Entropy of a lattice gas with plaquette interactions

Each site of the infinite square lattice is empty (0) or occupied (1). Every 2×2 block has Boltzmann weight 1 with one particle, just an adjacent pair or just a diagonal pair; and is otherwise forbidden. Bound κ = lim Z^(1/N), where Z sums these weights on a rectangle of N sites with free boundaries. The entropy per site is ln κ.

Bounds are rounded outwards (lower ones down, upper ones up), and the gaps between them come from the printed numbers.

Let λₙ and μₙ be the growth factors of Z per row on an open strip and on a cylinder, with rows of n sites. Building Z column by column instead uses a matrix S that is symmetric, because the weights are mirror symmetric. Rayleigh's principle for S, with half of a strip as trial vector, gives κ^(n−m) ≥ λₙ/λₘ for odd m < n, and tr Sⁿ gives κⁿ ≤ μₙ for even n (Calkin–Wilf).

Each growth factor is the top eigenvalue of a transfer matrix T. Rows equivalent under spatial symmetry form one class, as do those joined by a slash, which continue alike. Entry (i, j) sums the weights of all rows of class j that can follow one of class i. Rows that are forbidden, or that nothing can follow, are left out.

Strip of 1, on 0, 1: T = [1 1; 1 1], so λ₁ = 2.
Strip of 2, on 00, 01, 11: T = [0 2 1; 1 2 0; 1 0 0] has the characteristic factor x³ − 2x² − 3x + 2, so λ₂ ≈ 2.8136. Closing it changes nothing, so μ₂ = λ₂.
Strip of 3, on 000, 001, 010/101, 011, 111: T = [0 0 2 2 1; 0 1 2 1 0; 1 2 2 0 0; 1 1 0 0 0; 1 0 0 0 0] has the characteristic factor x³ − 5x² + 3x + 2, so λ₃ ≈ 4.1642.
Cylinder of 3, on 000, 001, 011, 111: T = [0 0 3 1; 0 2 1 0; 1 1 0 0; 1 0 0 0] has the characteristic factor x⁴ − 2x³ − 5x² + 8x + 1, so μ₃ ≈ 2.7045.
Strip of 4, on 0000, 0001, 0010, 0011, 0101, 0110, 0111, 1001, 1011, 1111: T = [0 0 0 0 2 1 2 0 2 1; 0 0 1 1 2 1 1 0 1 0; 0 1 1 1 2 0 0 1 1 0; 0 1 1 1 0 0 0 0 0 0; 1 2 2 0 2 0 0 1 0 0; 1 2 0 0 0 0 0 1 0 0; 1 1 0 0 0 0 0 0 0 0; 0 0 2 0 2 1 0 0 0 0; 1 1 1 0 0 0 0 0 0 0; 1 0 0 0 0 0 0 0 0 0] maps (24, 26, 31, 11, 40, 17, 8, 26, 13, 4) to (143, 160, 187, 68, 244, 102, 50, 159, 81, 24), so 143/24 ≤ λ₄ ≤ 50/8. Numerically, λ₄ ≈ 6.0919.
Cylinder of 4, on 0000, 0001, 0011, 0101, 0111, 1111: T = [0 0 0 2 4 1; 0 1 2 2 1 0; 0 2 1 0 0 0; 1 4 0 2 0 0; 1 1 0 0 0 0; 1 0 0 0 0 0] maps (32, 37, 17, 55, 13, 6) to (168, 194, 91, 290, 69, 32), so 194/37 ≤ μ₄ ≤ 91/17. Numerically, μ₄ ≈ 5.2683.
Cylinder of 6, on 000000, 000001, 000011, 000101, 000111, 001001, 001011, 001111, 010101, 010111, 011011, 011111, 111111: T = [0 0 0 0 0 0 0 0 2 6 3 6 1; 0 0 0 1 1 0 4 2 2 3 1 1 0; 0 0 1 2 2 0 2 1 0 0 0 0 0; 0 1 2 3 1 1 4 0 2 1 0 0 0; 0 1 2 1 1 0 0 0 0 0 0 0 0; 0 0 0 2 0 2 4 0 2 0 1 0 0; 0 2 1 2 0 1 1 0 0 0 0 0 0; 0 2 1 0 0 0 0 0 0 0 0 0 0; 1 6 0 6 0 3 0 0 2 0 0 0 0; 1 3 0 1 0 0 0 0 0 0 0 0 0; 1 2 0 0 0 1 0 0 0 0 0 0 0; 1 1 0 0 0 0 0 0 0 0 0 0 0; 1 0 0 0 0 0 0 0 0 0 0 0 0] maps (119, 140, 70, 190, 48, 155, 90, 32, 290, 67, 51, 24, 11) to (1290, 1518, 758, 2060, 518, 1681, 975, 350, 3144, 729, 554, 259, 119), so 518/48 ≤ μ₆ ≤ 350/32. Numerically, μ₆ ≈ 10.842.

Each eigenvalue lies between a Rayleigh quotient and the largest ratio (Tv)ᵢ/vᵢ of a positive vector (Collatz–Wielandt), and what follows uses those enclosures unrounded, or the exact values. The table skips some odd n, takes the best m, and gives the least gap so far in ln κ over the entropy, Δ ≈ 0.390 per site.
n | m | κ ≥ | κ ≤ | gap/Δ | time
2 | 1 | 1.4068 | 1.6774 | 45% | <0.01 s
3 | 1 | 1.4429 | – | 39% | <0.01 s
4 | 3 | 1.4629 | 1.5151 | 9.0% | <0.01 s
5 | 3 | 1.4729 | – | 7.2% | <0.01 s
6 | 3 | 1.4727 | 1.4878 | 2.6% | <0.01 s
8 | 5 | 1.4760 | 1.4808 | 0.83% | <0.01 s
10 | 7 | 1.4769 | 1.4787 | 0.31% | <0.01 s
12 | 9 | 1.47734 | 1.47801 | 0.12% | 0.03 s
14 | 11 | 1.47749 | 1.47777 | 0.049% | 0.1 s
15 | 13 | 1.477585 | – | 0.032% | 0.1 s
16 | 13 | 1.477563 | 1.477675 | 0.016% | 0.6 s

Parity matters here: λ₃/λ₂ = 1.4800 exceeds κ and μ₃^(1/3) = 1.393 is below κ. The trial vector may also weight the states 0, 1 along each side of the strip: (4, 3) lifts √(λ₃/λ₁) from 1.4429 to 1.4555, and (5, 4) lifts √(λ₅/λ₃) from 1.4729 to 1.4753.

Altogether 1.477585 ≤ κ ≤ 1.477675, so 0.390408 ≤ ln κ ≤ 0.390470. With activities exp(∓0.02) for state 1, μ₁₆ gives κ ≤ 1.466434 and κ ≤ 1.489016. By convexity, with κ ≥ 1.477585, its share ρ of the sites obeys 0.3787 ≤ ρ ≤ 0.3854.